Bose–Hubbard model on the sodalite net at fixed chemical potential: moment bootstrap

Each site of the infinite sodalite net (the corners and edges of space-filling truncated octahedra) holds any number of bosons, n = b†b. A site has 4 neighbours.
H = −Σ_⟨ij⟩ (b_i†b_j + h.c.) + 2 Σ n_i(n_i − 1) − ½ Σ n_i.
Bound e, the lowest energy per site over all particle numbers.

Bounds and proved ranges are rounded outwards (lower ends down, upper ends up). Gaps come from the rounded bounds.

For a first lower bound, dropping (b_i − b_j)†(b_i − b_j) ≥ 0 from every bond leaves 2n(n − 1) − (9/2)n on each site. For n = 0, 1, 2, … this convex function starts 0, −9/2, −5, −3/2, 6, so e ≥ −5.

Trial states give the upper bounds −3.261 from a mean-field product with ⟨n⟩ = 1.37 and |⟨b⟩| = 1.12; −3.297 from a product of clusters of 4 sites.

The bootstrap works with the moments of a large periodic lattice's ground state, which stays a ground state when averaged over the space group, complex conjugation and the global phase. Let 1 be a neighbour of site 0, and average over the choices. Then
e = −½⟨n⟩ + 2⟨b†²b²⟩ − 4⟨b₀†b₁⟩.
Minimizing this under constraints that the ground state obeys gives a lower bound. For any operators O, the matrix ⟨O†O′⟩ is positive (positivity), and ⟨[H, O]⟩ = 0 (stationarity). As no O can lower the energy, the matrix G(O, O′) = ½⟨O†[H, O′] + O′†[H, O]⟩ is positive too (stability). For example,
G(b, b) = ½⟨n⟩ − 4⟨b†²b²⟩ + 4⟨b₀†b₁⟩
G(b†, b†) = −1/2 + (15/2)⟨n⟩ + 4⟨b†²b²⟩ − 4⟨b₀†b₁⟩
G(n, n) = 4⟨b₀†b₁⟩
G(b², b²) = −3⟨b†²b²⟩ − 8⟨b†³b³⟩ + 8⟨b₀†²b₀b₁⟩
G(b†b², b†b²) = −(7/2)⟨b†²b²⟩ − (23/2)⟨b†³b³⟩ − 4⟨b†⁴b⁴⟩ + 8⟨b₀†²b₀b₁⟩ + 4⟨b₀†³b₀²b₁⟩
G(b†², b†²) = 6 + 60⟨n⟩ + 51⟨b†²b²⟩ + 8⟨b†³b³⟩ − 16⟨b₀†b₁⟩ − 8⟨b₀†²b₀b₁⟩
G(b, b†b²) = −(7/2)⟨b†²b²⟩ − 4⟨b†³b³⟩ + 4⟨b₀†²b₀b₁⟩

The first rung is positivity for the operators 1, b₀², b₀³, and b, b† and n on site 0 and its 4 neighbours. Later rungs add stationarity and stability, which grow with the moments in use, and these groups of operators with their adjoints (not counting any that the first rung has):
hops (8 operators): b_i†b_j, n_j on bonds at site 0
far (20 operators): b within two steps
two-step (32 operators): b_i†b_k for two-step paths that contain site 0
cubics (42 operators): b_i, n_i b_i, n_i b_j, b_i†b_j² on the hops' bonds
pairs (17 operators): b_i², b_i b_j there
quartics (25 operators): b_i†²b_i², b_i†²b_i b_j, n_i n_j there
integers: ⟨O†(n₀ − m)(n₀ − m − 1)O′⟩ is positive, for m = 0…3 and O of degree 2 or less
Each dual certificate is checked in interval arithmetic. Its residual is controlled by a priori bounds ⟨b†ᵏbᵏ⟩ ≤ 2.2, 2.4, 3.3, 5.2, … for k = 1, 2, …, which follow from G(bᵏ, bᵏ) ≥ 0.

Each row keeps the earlier constraints. Where there was a choice, the first column shows the gap that each candidate would leave, and the best was taken. Gaps to −3.297 are relative to the size of the best trial state's hopping energy, which is 5.03.
gap if added | added | moments | largest matrix | e ≥ | gap | seconds (other candidates excluded)
– | first rung | 9 | 6 | −5.282 | 39% | 0.04
– | stationarity and stability | 15 | 6 | −5.282 | 39% | 0.03
hops 8.7%, far 39%, two-step 18%, cubics 12%, pairs 39%, quartics 32%, integers 34% | hops | 54 | 14 | −3.733 | 8.7% | 0.06
far 8.6%, two-step 6.1%, cubics 5.8%, pairs 7.2%, quartics 5.6%, integers 8.7% | quartics | 129 | 39 | −3.577 | 5.6% | 0.1
far 5.5%, two-step 3.6%, cubics 5.0%, pairs 5.6%, integers 5.4% | two-step | 284 | 71 | −3.478 | 3.6% | 0.4
far 3.2%, cubics 3.3%, pairs 3.5%, integers 3.6% | far | 296 | 71 | −3.457 | 3.2% | 0.4
cubics 2.6%, pairs 3.2%, integers 3.2% | cubics | 507 | 71 | −3.427 | 2.6% | 1
pairs 2.6%, integers 2.6% | integers | 519 | 71 | −3.427 | 2.6% | 2
– | pairs | 519 | 71 | −3.427 | 2.6% | 2
The last rung has 55 stationarity equations. Its gap is 4.9% without stability, 4.3%* without quartics, 3.5% without two-step, 3.3% without far, 3.2% without cubics, 3.0% without hops, 2.7% without stationarity and still 2.6% without integers or without pairs. An asterisk means that the solver stalled short of the optimum, and the entry is the best that was certified with those constraints or some of them.

Some optimal moments of the first and last rungs follow. They are uncertified, and quantities at an optimum use their unrounded values. Extremizing a moment on the last rung, with the energy held below the best trial state's, proves a range for it. A dash marks a first-rung moment that isn't in e.
moment | first rung | last rung | proved range
⟨n⟩ | 1.63 | 1.40 | 1.28 to 1.47
⟨b†²b²⟩ | 1.02 | 1.21 | 0.98 to 1.36
⟨b₀†b₁⟩ | 1.63 | 1.29 | 1.15 to 1.35
⟨n₀n₁⟩ | – | 1.85 | 1.56 to 2.05
⟨b†³b³⟩ | – | 0.61 | 0.42 to 0.73
At the last optimum, G(b, b†b²)² ≤ G(b, b) G(b†b², b†b²) reads 1.06² ≤ 1.00 × 2.93. The density is strictly between 1 and 2, which excludes a Mott insulator of integer filling. In all, −3.427 ≤ e ≤ −3.297. Fitted to the last rung's moments, the operator A ≈ b₀ + 0.44n₀b₀ − 0.37 Σ_j b_j + 0.026n₀ Σ_j b_j − 0.032 Σ_j n_j b_j has ⟨A†A⟩ = 0.0011 before rounding, against 1.4 for its first term alone, so its square is a nearly tight constraint.

With stationarity, stability, hops, quartics and two-step added, at other chemical potentials:
coefficient of Σ n | e ≥ | trial state's e | ⟨n⟩
3/2 | −1.22 | −1.08 | 0.58 to 0.98
1/2 | −2.22 | −2.05 | 0.83 to 1.26
−3/2 | −5.02 | −4.80 | 1.37 to 1.80
−5/2 | −6.81 | −6.58 | 1.64 to 2.06